Interstitial ordering on the ABC-stacked triangular lattice, with a hard core, V₅, V₆ and V₇

The infinite ABC-stacked triangular lattice consists of the integer points (x, y, z) with x − y ≡ z mod 3, with metric R² = x² + xy + y² + 4z². Each site has an occupation n = 0 or 1, and H = Σ V nᵢnⱼ, counting each pair once, with couplings labelled by symmetry class. No two particles may form a pair of class 1, 2, 3 or 4. The particles model guest atoms in the galleries of a layered oxide, ignoring any lower symmetry of the host.

class | R² | example | pairs per site
1 | 3 | (0,0,0) to (1,1,0) | 3
2 | 5 | (0,0,0) to (1,0,1) | 3
3 | 8 | (0,0,0) to (0,2,1) | 3
4 | 9 | (0,0,0) to (3,0,0) | 3
5 | 11 | (0,0,0) to (2,1,1) | 6
6 | 12 | (0,0,0) to (2,2,0) | 3
7 | 17 | (0,0,0) to (1,3,1), Δz = ±1 | 6

Bound the least energy per site E₀ at each filling θ from 0 to close packing, for (V₅, V₆, V₇) = (−5, 4, 1), (4, −2, −1), (4, 2, 1) and (8, 6, 3).

With spatial averages θ = ⟨n⟩ and P = ⟨nᵢnⱼ⟩, the energy per site is E = 6V₅P₅ + 3V₆P₆ + 6V₇P₇. An inequality that holds in every state of a small cluster can be averaged over all the cluster's symmetry images. That makes it a linear constraint on these moments in any configuration, periodic or not. Below, a, b, c, … are the values on a cluster's sites, in order, and brackets give the classes of their pairs. Coexisting domains of two structures attain the chord between their points (θ, E). Kanamori's method proves a chord to be E₀ by writing E minus the chord as a sum of nonnegative terms.

For (−5, 4, 1), E = −30P₅ + 12P₆ + 6P₇. A search of periodic cells suggests these structures, with moments (θ, P₅, P₆, P₇):
I: the empty lattice; (0, 0, 0, 0); E = 0
II: particles only where 2x − y ≡ 0 mod 7 (7-site cell); (1/7, 1/14, 0, 0); E = −15/7
III: particles only where 7x + 2y − z ≡ 0 mod 18 (6-site cell); (1/6, 1/12, 1/18, 1/36); E = −5/3

On the triangle a (0,0,0), b (−1,2,0), c (2,1,1) [ab excluded; ac, bc in class 5], the integer N = a+b−c has ⟨N⟩ = θ and ⟨N²⟩ = 3θ − 4P₅, so N(N−1) ≥ 0 gives L₁ = θ − 2P₅ ≥ 0.
Chord I–II is exact, as E + 15θ = 15L₁ + 12P₆ + 6P₇ ≥ 0.
On the centred hexagon a (2,−1,0), b (0,0,0), c (3,0,0), d (1,1,0), e (−1,2,0), f (2,2,0), g (0,3,0) [ab, ac, ad, ae, af, bc, bd, be, bg, cd, cf, cg, de, df, dg, ef, eg, fg excluded; ag, bf, ce in 6], N = a+b+c+d+e+f+g has ⟨N⟩ = 7θ and ⟨N²⟩ = 7θ + 6P₆, so (N−1)(N−2) ≥ 0 gives L₂ = 1 − 7θ + 3P₆ ≥ 0.
On a (1,−2,0), b (2,−1,0), c (0,0,0), d (3,0,0), e (1,1,0), f (0,−1,1), g (1,0,1), k (2,1,1) [ab, ac, ae, af, ag, bc, bd, be, bf, bg, bk, cd, ce, cf, cg, de, dg, dk, eg, ek, fg, gk excluded; ck, ef in 5; ad, fk in 6; ak, df in 7], N = a+b+c+d+e+f+g+k has ⟨N⟩ = 8θ and ⟨N²⟩ = 8θ + 4P₅ + 4P₆ + 4P₇, so (N−1)(N−2) ≥ 0 gives L₃ = 1 − 8θ + 2P₅ + 2P₆ + 2P₇ ≥ 0.
Chord II–III is exact, as E − (20θ − 5) = 18L₁ + 2L₂ + 3L₃ ≥ 0.
On the tetrahedron a (0,0,0), b (2,2,0), c (1,0,1), d (−1,1,1) [ac, ad, cd excluded; bc in 5; ab in 6; bd in 7], N = a−b+c+d has ⟨N⟩ = 2θ and ⟨N²⟩ = 4θ − 2P₅ − 2P₆ − 2P₇, so N(N−1) ≥ 0 gives L₄ = θ − P₅ − P₆ − P₇ ≥ 0.
Also 1/6 − θ = (1/6)L₃ + (1/3)L₄, so III is close-packed.

So at chemical potential μ the ground state has θ = 1/7 for −15 < μ < 20. A linear program at fixed θ also bounds E₀, starting from the range that the one-site moment leaves each term alone (Fréchet's inequalities). The table gives its bound at the θ of II and III as larger clusters are admitted, and the worst gap there, relative to |E| = 15/7 of II.

θ | 1/7 | 1/6 | gap
each term alone (Fréchet) | −30/7 | −5 | 156%
plus L on ≤ 3 sites | −15/7 | −5/2 | 39%
plus L on ≤ 4 sites | −15/7 | −5/2 | 39%
plus L on ≤ 7 sites | −15/7 | −11/6 | 7.8%
plus L on ≤ 8 sites | −15/7 | −5/3 | 0

For (4, −2, −1), E = 24P₅ − 6P₆ − 6P₇. The candidates are:
I: θ = 0, E = 0
IV: particles only at (0,0,0), with periods (4,−2,0), (2,2,0), (2,0,2) (8-site cell); (1/8, 0, 1/8, 0); E = −3/4
III: θ = 1/6, E = 3/2

Chord I–IV is exact, as E + 6θ = 6L₄ + 30P₅ ≥ 0.
On a (0,0,0), b (1,1,0), c (−1,2,0), d (0,3,0), e (1,0,1), f (−1,1,1), g (2,1,1), k (0,2,1) [ab, ac, ad, ae, af, ak, bc, bd, be, bf, bg, bk, cd, ce, cf, ck, dg, dk, ef, eg, ek, fg, fk, gk excluded; ag, cg, de, df in 5], N = a+b+c+d+e+f+g+k has ⟨N⟩ = 8θ and ⟨N²⟩ = 8θ + 8P₅, so (N−1)(N−2) ≥ 0 gives L₅ = 1 − 8θ + 4P₅ ≥ 0.
Chord IV–III is exact, as E − (54θ − 15/2) = 6L₄ + (15/2)L₅ ≥ 0.
So θ = 1/8 for −6 < μ < 54. At θ = 1/6 the linear program's bound, with Fréchet's inequalities always kept, drops from 3/2 to 0 without L₄ and −1 without L₅. No other single L matters there.

For (4, 2, 1), E = 24P₅ + 6P₆ + 6P₇. The candidates are:
I: θ = 0, E = 0
V: particles only where 4x − 2y + 7z ≡ 0 mod 14 (14-site cell); (1/14, 0, 0, 0); E = 0
VI: particles only at (0,0,0), with periods (−1,4,1), (−1,0,2), (4,0,1) (12-site cell); (1/12, 0, 0, 1/72); E = 1/12
VII: particles only where 3x + 2y − z ≡ 0 mod 10 (10-site cell); (1/10, 0, 1/30, 1/60); E = 3/10
IV: θ = 1/8, E = 3/4
III: θ = 1/6, E = 5/2

Chord I–V is exact, as E = 24P₅ + 6P₆ + 6P₇ ≥ 0.
On a (1,−2,0), b (−1,−1,0), c (2,−1,0), d (0,0,0), e (3,0,0), f (−2,1,0), g (1,1,0), k (−1,2,0), l (2,2,0), m (−3,3,0), o (0,3,0), p (2,−2,1), r (0,−1,1), s (3,−1,1), t (−2,0,1), u (1,0,1), v (−1,1,1), w (2,1,1), β (−3,2,1), γ (0,2,1), ζ (−2,3,1), η (1,3,1), add these lines, whose means follow the arrows:
  −(m + η) − 2(a + b + e + f + o + p + s + t + w + ζ) − 4(c + d + g + k + r + u + v + γ) → −54θ
  4(cv + cγ + dw + fu + gr + kr) + 2(as + at + av + bp + bu + bβ + ds + dζ + ep + eγ + fγ + gp + gζ + kt + kw + ls + ou + ov) + eη + kη + mt + mγ → 64P₅
  2(ae + ak + bg + cf + co + ek + pt + pγ + rw + rζ + sv + tγ) + bm + gm + sη + vη → 28P₆
  4(aw + fp) + 2(aγ + bγ + bζ + ct + er + ev + gt + kp + ks + lζ + os + oβ) + cη + dη + mr + mu → 36P₇
  2(cζ + or) − 2(aβ + lp) → 0, in a further class 8′, with R² = 20
  cm + lm + rη + βη − 2(fl + wβ) → 0, in a further class 9, with R² = 21
Over 419 allowed states the least sum is −4, so L₆ = 2 − 27θ + 32P₅ + 14P₆ + 18P₇ ≥ 0.
Chord V–VI is not proved: E − (7θ − 14/27) = (7/27)L₆ + (424/27)P₅ + (64/27)P₆ + (4/3)P₇ ≥ 0 falls 1/54 short, at moments (2/27, 0, 0, 0) for which no structure was found.
On a (2,−1,0), b (0,0,0), c (3,0,0), d (1,1,0), e (−1,2,0), f (2,2,0), g (0,3,0), k (3,−1,1), l (1,0,1), m (−1,1,1), o (2,1,1), p (0,2,1), r (1,3,1) [54 pairs excluded; am, ap, bk, bo, cp, cr, eo, er, fk, fl, gl, gm in 5; ag, bf, ce, km, kr, mr in 6; ar, br, cm, ek, fm, gk in 7], N = a+b+c+d+e+f+g+k+l+m+o+p+r has ⟨N⟩ = 13θ and ⟨N²⟩ = 13θ + 24P₅ + 12P₆ + 12P₇, so (N−1)(N−2) ≥ 0 gives L₇ = 1 − 13θ + 12P₅ + 6P₆ + 6P₇ ≥ 0.
Chord VI–VII is exact, as E − (13θ − 1) = L₇ + 12P₅ ≥ 0.
On a (2,−1,0), b (0,0,0), c (3,0,0), d (1,1,0), e (−1,2,0), f (2,2,0), g (0,3,0), k (1,0,1), l (−1,1,1), m (2,1,1), o (0,2,1), p (1,3,1) [48 pairs excluded; al, ao, bm, co, cp, em, ep, fk, gk, gl in 5; ag, bf, ce, lp in 6; ap, bp, cl, fl in 7], N = a+b+c+d+e+f+g+k+l+m+o+p has ⟨N⟩ = 12θ and ⟨N²⟩ = 12θ + 20P₅ + 8P₆ + 8P₇, so (N−1)(N−2) ≥ 0 gives L₈ = 1 − 12θ + 10P₅ + 4P₆ + 4P₇ ≥ 0.
Chord VII–IV is exact, as E − (18θ − 3/2) = (3/2)L₈ + 9P₅ ≥ 0.
On a (0,0,0), b (1,1,0), c (−1,2,0), d (2,2,0), e (0,3,0), f (1,0,1), g (−1,1,1), k (2,1,1), l (0,2,1), m (1,3,1) [ab, ac, ae, af, ag, al, bc, bd, be, bf, bg, bk, bl, bm, cd, ce, cf, cg, cl, de, dk, dl, dm, ek, el, em, fg, fk, fl, fm, gk, gl, kl, km, lm excluded; ak, ck, cm, df, ef, eg in 5; ad, gm in 6; am, dg in 7], N = a+b+c+d+e+f+g+k+l+m has ⟨N⟩ = 10θ and ⟨N²⟩ = 10θ + 12P₅ + 4P₆ + 4P₇, so (N−1)(N−2) ≥ 0 gives L₉ = 1 − 10θ + 6P₅ + 2P₆ + 2P₇ ≥ 0.
Chord IV–III is exact, as E − (42θ − 9/2) = (3/2)L₅ + 3L₉ ≥ 0.
So θ = 1/10 for 13 < μ < 18 and θ = 1/8 for 18 < μ < 42. This leaves out the structures next to an unproved chord.

For (8, 6, 3), E = 48P₅ + 18P₆ + 18P₇. The candidates are:
I: θ = 0, E = 0
V: θ = 1/14, E = 0
VI: θ = 1/12, E = 1/4
VII: θ = 1/10, E = 9/10
IV: θ = 1/8, E = 9/4
II: θ = 1/7, E = 24/7
III: θ = 1/6, E = 11/2

Chord I–V is exact, as E = 48P₅ + 18P₆ + 18P₇ ≥ 0.
Chord V–VI is not proved: E − (21θ − 14/9) = (7/9)L₆ + (208/9)P₅ + (64/9)P₆ + 4P₇ ≥ 0 falls 1/18 short, at moments (2/27, 0, 0, 0) for which no structure was found.
Chord VI–VII is exact, as E − (39θ − 3) = 3L₇ + 12P₅ ≥ 0.
Chord VII–IV is exact, as E − (54θ − 9/2) = (9/2)L₈ + 3P₅ ≥ 0.
Chord IV–II is exact, as E − (66θ − 6) = 3L₈ + 3L₉ ≥ 0.
Chord II–III is exact, as E − (87θ − 9) = 3L₁ + 9L₉ ≥ 0.
So θ = 1/10 for 39 < μ < 54, θ = 1/8 for 54 < μ < 66 and θ = 1/7 for 66 < μ < 87. This leaves out the structures next to an unproved chord.

The searches whose results were kept took 0.8 s, with candidate clusters and inequalities already listed.